Cutting a C₁₃H₁₃ radical with one hexagon into fragments: lower bounds in the Hubbard model

The molecule is C₁₃H₁₃, with the SMILES [CH2]C=Cc1cccc(C=CC=C)c1. Its 13 carbons, numbered in that order, have one π orbital each, and the 13 bonds are 1–2–…–12, 4–13 and 8–13. The Hamiltonian is H = −t Σ hᵢⱼ + U Σ nᵢ↑nᵢ↓, where hᵢⱼ = Σσ (c†ᵢσ cⱼσ + h.c.) hops along a bond. Here t = 1 and U = 4, so energies are in units of t.

We bound E₀, the lowest energy of this finite lattice model with 13 π electrons, using interacting pieces of at most six atoms.

Bounds are rounded outwards (lower ones down, upper ones up). Gaps and percentages come from the printed numbers.

From above, the best determinant found gives −6.062 and a matrix-product state of bond dimension 200 gives E₀ ≤ −7.483, with a hopping energy of −12.7. For a lower bound, put xᵢ = nᵢ − 1 and qᵢ = xᵢ²/2. Since Σxᵢ = 0, the on-site terms equal 4Σqᵢ. If H is cut into pieces, E₀ is at least the sum of their lowest eigenvalues, each taken over all electron numbers N and spins S (Anderson's bound).

Start with the hexagons with linking pieces. A linking piece is a bond that those rings miss, with its neighbours if that makes at most six. Each term is shared equally among those of the six pieces that contain it.

piece | how many | N, S | energy ≥
−h₁₂ − (1/2)(h₂₃ + h₃₄) + 4q₁ + 2(q₂ + q₃) + (4/3)q₄ | 1 | 4, 0 | −1.583
−(1/2)(h₂₃ + h₃₄ + h₄₅ + h₄,₁₃) + 2(q₂ + q₃ + q₅) + (4/3)(q₄ + q₁₃) | 1 | 5, 1/2 | −1.309
−(1/2)(h₄₅ + h₄,₁₃ + h₇₈ + h₈,₁₃) − (h₅₆ + h₆₇) + (4/3)(q₄ + q₈ + q₁₃) + 2(q₅ + q₇) + 4q₆ | 1 | 6, 0 | −2.985
−(1/2)(h₇₈ + h₈₉ + h₈,₁₃) − (1/3)h₉,₁₀ + 2q₇ + (4/3)(q₈ + q₉ + q₁₀ + q₁₃) | 1 | 5, 1/2 | −1.211
−(1/2)(h₈₉ + h₁₀,₁₁) − (1/3)h₉,₁₀ + (4/3)(q₈ + q₉ + q₁₀) + 2q₁₁ | 1 | 4, 0 | −1.081
−(1/3)h₉,₁₀ − (1/2)h₁₀,₁₁ − h₁₁,₁₂ + (4/3)(q₉ + q₁₀) + 2q₁₁ + 4q₁₂ | 1 | 4, 0 | −1.410

So E₀ ≥ −1.583 − 1.309 − 2.985 − 1.211 − 1.081 − 1.410 = −9.579. The pieces' ground states disagree: ⟨h₁₀,₁₁⟩ is 0.59 in {9, 10, 11, 12} but 1.49 in {8, 9, 10, 11} (the trial state has 0.72), and ⟨q₇⟩ is 0.058 in {7, 8, 9, 10, 13} but 0.144 in {4, 5, 6, 7, 8, 13} (the trial state has 0.108). Moving a little of a term to the piece where it contributes the higher energy raises the sum.

The next table tunes the shares, then adds a free-electron piece that spans the whole graph (its minimum is −Σ|one-electron levels|), and then lets overlapping pieces trade terms Sᵢ·Sⱼ, xᵢxⱼ and longer hops that cancel in the sum. A piece that lies inside a larger one is dropped.

pieces | how many | atoms in each | equal | tuned | free piece | trades | gap/hopping energy | seconds
bonds | 13 | 2 | −16.19 | −16.07 | −12.96 | −12.96 | 43% | 1.5
stars (an atom and its neighbours) | 11 | 3–4 | −10.12 | −8.83 | −8.83 | −8.64 | 9.1% | 2.4
connected triples | 15 | 3 | −10.64 | −9.59 | −9.51 | −9.46 | 16% | 3.4
hexagons with linking pieces | 6 | 4–6 | −9.58 | −8.23 | −8.23 | −8.02 | 4.2% | 6.4
connected sets of four | 19 | 4 | −10.65 | −8.50 | −8.50 | −8.19 | 5.6% | 10
bonds with all their neighbours | 11 | 4–5 | −9.92 | −8.31 | −8.31 | −8.05 | 4.5% | 9.4

For the hexagons with linking pieces, the three steps remove 64%, 0% and 10% of the equal shares' gap.

Here is a whole certificate on the hexagons with linking pieces, with the shares from the column “tuned” rounded. A piece's slack is its mean in the trial state less its bound.

piece | copies | N, S | energy ≥ | slack
−h₁₂ − 0.85h₂₃ − 0.2h₃₄ + 4q₁ + 4.1q₂ + 1.9q₃ − 0.15q₄ | 1 | 4, 0 | −1.324 | 0.065
−0.15h₂₃ − 0.8h₃₄ − 0.6h₄₅ − 0.75h₄,₁₃ − 0.1q₂ + 2.1q₃ + 4.05q₄ + 0.3q₅ + 0.8q₁₃ | 1 | 5, 1/2 | −1.445 | 0.220
−0.4h₄₅ − 0.25h₄,₁₃ − (h₅₆ + h₆₇) − 0.5h₇₈ − 0.3h₈,₁₃ + 0.1q₄ + 3.7q₅ + 4q₆ + 3.8q₇ + 0.4q₈ + 2.15q₁₃ | 1 | 6, 0 | −2.124 | 0.160
−0.5h₇₈ − h₈₉ − 0.7h₈,₁₃ − 0.55h₉,₁₀ + 0.2q₇ + 3.6q₈ + 4.35q₉ + 0.4q₁₀ + 1.05q₁₃ | 1 | 5, 1/2 | −1.726 | 0.251
−0.05h₉,₁₀ + 0.1(q₉ + q₁₀) | 1 | 2, 0 | −0.062 | 0.020
−0.4h₉,₁₀ − (h₁₀,₁₁ + h₁₁,₁₂) − 0.45q₉ + 3.5q₁₀ + 4(q₁₁ + q₁₂) | 1 | 3, 1/2 or 5, 1/2 | −1.576 | 0.057

So E₀ ≥ −1.324 − 1.445 − 2.124 − 1.726 − 0.062 − 1.576 = −8.257. The slacks add up to 0.773, which is this certificate's gap up to rounding, and 32% of that lies in the piece on {7, 8, 9, 10, 13}. The best entry in the table of all the cuts gives −8.02 ≤ E₀ ≤ −7.483.